A Schur complement for Rydberg atoms with blockade on a graph of five sites and six bonds

The bonds ⟨ij⟩ are 1–2, 1–3, 2–3, 2–4, 3–4, 4–5. Each atom is 0 or 1 (excited, at energy δ), and bonded atoms are never both excited. Each allowed flip has amplitude −g. Enclose the lowest eigenvalue E₀ for
  (a) g = 2 on sites 4, 5 and 1 elsewhere; δ = −2 on site 1 and −4 elsewhere
  (b) g = 1; δ = 2
  (c) g = 3; δ = 2

Bounds, including intermediate ones, are rounded outwards (lower ones down, upper ones up). Percentages come from the rounded numbers as printed.

(a) No off-diagonal element is positive, so by Perron–Frobenius some ground state is nonnegative and has every symmetry. Up to the site permutation (2 3), the amplitudes (with their weights) are ψ₁ on 00000 (1), ψ₂ on 10000 (1), ψ₃ on 01000 (2), ψ₄ on 00010 (1), ψ₅ on 00001 (1), ψ₆ on 10010 (1), ψ₇ on 10001 (1), ψ₈ on 01001 (2). The weight w counts the configurations that share an amplitude. H is symmetric for the squared norm Σ wψ², and ⟨H⟩ = Σ wψ(Hψ)/Σ wψ². On the amplitudes, H acts as
  (Hψ)₁ = −ψ₂ − 2ψ₃ − 2ψ₄ − 2ψ₅
  (Hψ)₂ = −ψ₁ − 2ψ₂ − 2ψ₆ − 2ψ₇
  (Hψ)₃ = −ψ₁ − 4ψ₃ − 2ψ₈
  (Hψ)₄ = −2ψ₁ − 4ψ₄ − ψ₆
  (Hψ)₅ = −2ψ₁ − 4ψ₅ − ψ₇ − 2ψ₈
  (Hψ)₆ = −2ψ₂ − ψ₄ − 6ψ₆
  (Hψ)₇ = −2ψ₂ − ψ₅ − 6ψ₇
  (Hψ)₈ = −2ψ₃ − ψ₅ − 8ψ₈

Single out ψ₈, which has the lowest diagonal entry. Call its index a, and write Hₐₖ for the coefficient of ψₖ in (Hψ)ₐ. The block Q of the other amplitudes has no positive off-diagonal element. So for any positive vector u, it exceeds the diagonal matrix of the ratios dₖ = (Qu)ₖ/uₖ by a sum of squares. Eliminating those amplitudes then proves H ≥ E, if E is below every dₖ and Σₖ HₐₖHₖₐ/(dₖ − E) ≤ Hₐₐ − E. With u = (1, …, 1) the ratios are −7, −7, −5, −7, −7, −9, −9, and E = −9.63 passes:
  4/(−5 + 9.63) + 2/(−7 + 9.63) ≤ 1.6244 ≤ −8 + 9.63 = 1.63.

With u = (3, 2, 4, 2, 5, 2, 3) the ratios are −8, −17/2, −19/4, −8, −29/5, −9, −9, and E = −9.42 passes:
  4/(−19/4 + 9.42) + 2/(−29/5 + 9.42) ≤ 1.4091 ≤ −8 + 9.42 = 1.42.

For an upper bound, ψ = (4, 2, 7, 2, 9, 2, 4, 17) has Hψ = (−38, −20, −66, −18, −82, −18, −37, −159) and ⟨H⟩ = (−152 − 40 − 924 − 36 − 738 − 36 − 148 − 5406)/(16 + 4 + 98 + 4 + 81 + 4 + 16 + 578) = −7480/801 ≤ −9.3383. Second-order perturbation theory, Hₐₐ − Σₖ HₐₖHₖₐ/(Hₖₖ − Hₐₐ), gives −8 − 1 − 1/2 = −9.5, provably too low.

Hence −9.42 ≤ E₀ ≤ −9.3383, a gap of 6.1% of the trial energy's depth below the best unsymmetrized configuration (at −8). Numerically (uncertified) E₀ ≈ −9.3401, so the lower bound has 98% of the slack.

(b) Now
  (Hψ)₁ = −ψ₂ − 2ψ₃ − ψ₄ − ψ₅
  (Hψ)₂ = −ψ₁ + 2ψ₂ − ψ₆ − ψ₇
  (Hψ)₃ = −ψ₁ + 2ψ₃ − ψ₈
  (Hψ)₄ = −ψ₁ + 2ψ₄ − ψ₆
  (Hψ)₅ = −ψ₁ + 2ψ₅ − ψ₇ − 2ψ₈
  (Hψ)₆ = −ψ₂ − ψ₄ + 4ψ₆
  (Hψ)₇ = −ψ₂ − ψ₅ + 4ψ₇
  (Hψ)₈ = −ψ₃ − ψ₅ + 4ψ₈

Single out ψ₁. With u = (1, …, 1) the ratios are 0, 1, 1, −1, 2, 2, 2, and E = −2.24 passes:
  1/(0 + 2.24) + 2/(1 + 2.24) + 1/(1 + 2.24) + 1/(−1 + 2.24) ≤ 2.1789 ≤ 2.24.

With u = (5, 4, 4, 5, 2, 2, 2) the ratios are 6/5, 3/2, 3/2, 4/5, −1/2, −1, −1/2, and E = −1.69 passes:
  1/(6/5 + 1.69) + 2/(3/2 + 1.69) + 1/(3/2 + 1.69) + 1/(4/5 + 1.69) ≤ 1.6881 ≤ 1.69.

For an upper bound, ψ = (16, 5, 5, 5, 6, 2, 2, 2) has Hψ = (−26, −10, −8, −8, −10, −2, −3, −3) and ⟨H⟩ = (−416 − 50 − 80 − 40 − 60 − 4 − 6 − 12)/(256 + 25 + 50 + 25 + 36 + 4 + 4 + 8) = −167/102 ≤ −1.6372. Second-order perturbation theory gives −1/2 − 1 − 1/2 − 1/2 = −2.5, provably too low.

Hence −1.69 ≤ E₀ ≤ −1.6372, a gap of 3.2% of the trial energy's depth below the best unsymmetrized configuration (at 0). Numerically E₀ ≈ −1.6400, so the lower bound has 95% of the slack.

(c) Now
  (Hψ)₁ = −3ψ₂ − 6ψ₃ − 3ψ₄ − 3ψ₅
  (Hψ)₂ = −3ψ₁ + 2ψ₂ − 3ψ₆ − 3ψ₇
  (Hψ)₃ = −3ψ₁ + 2ψ₃ − 3ψ₈
  (Hψ)₄ = −3ψ₁ + 2ψ₄ − 3ψ₆
  (Hψ)₅ = −3ψ₁ + 2ψ₅ − 3ψ₇ − 6ψ₈
  (Hψ)₆ = −3ψ₂ − 3ψ₄ + 4ψ₆
  (Hψ)₇ = −3ψ₂ − 3ψ₅ + 4ψ₇
  (Hψ)₈ = −3ψ₃ − 3ψ₅ + 4ψ₈

Single out ψ₁. With u = (1, …, 1) the ratios are −4, −1, −1, −7, −2, −2, −2, and E = −9.23 passes:
  9/(−4 + 9.23) + 18/(−1 + 9.23) + 9/(−1 + 9.23) + 9/(−7 + 9.23) ≤ 9.0374 ≤ 9.23.

With u = (6, 5, 5, 8, 3, 4, 4) the ratios are −3/2, −2/5, 1/5, −5/2, −7, −13/2, −23/4, and E = −7.28 passes:
  9/(−3/2 + 7.28) + 18/(−2/5 + 7.28) + 9/(1/5 + 7.28) + 9/(−5/2 + 7.28) ≤ 7.2595 ≤ 7.28.

For an upper bound, ψ = (19, 10, 8, 8, 12, 5, 6, 5) has Hψ = (−138, −70, −56, −56, −81, −34, −42, −40) and ⟨H⟩ = (−2622 − 700 − 896 − 448 − 972 − 170 − 252 − 400)/(361 + 100 + 128 + 64 + 144 + 25 + 36 + 50) = −1615/227 ≤ −7.1145. Second-order perturbation theory gives −9/2 − 9 − 9/2 − 9/2 = −22.5, provably too low.

Hence −7.28 ≤ E₀ ≤ −7.1145, a gap of 2.3% of the trial energy's depth below the best unsymmetrized configuration (at 0). Numerically E₀ ≈ −7.1205, so the lower bound has 96% of the slack.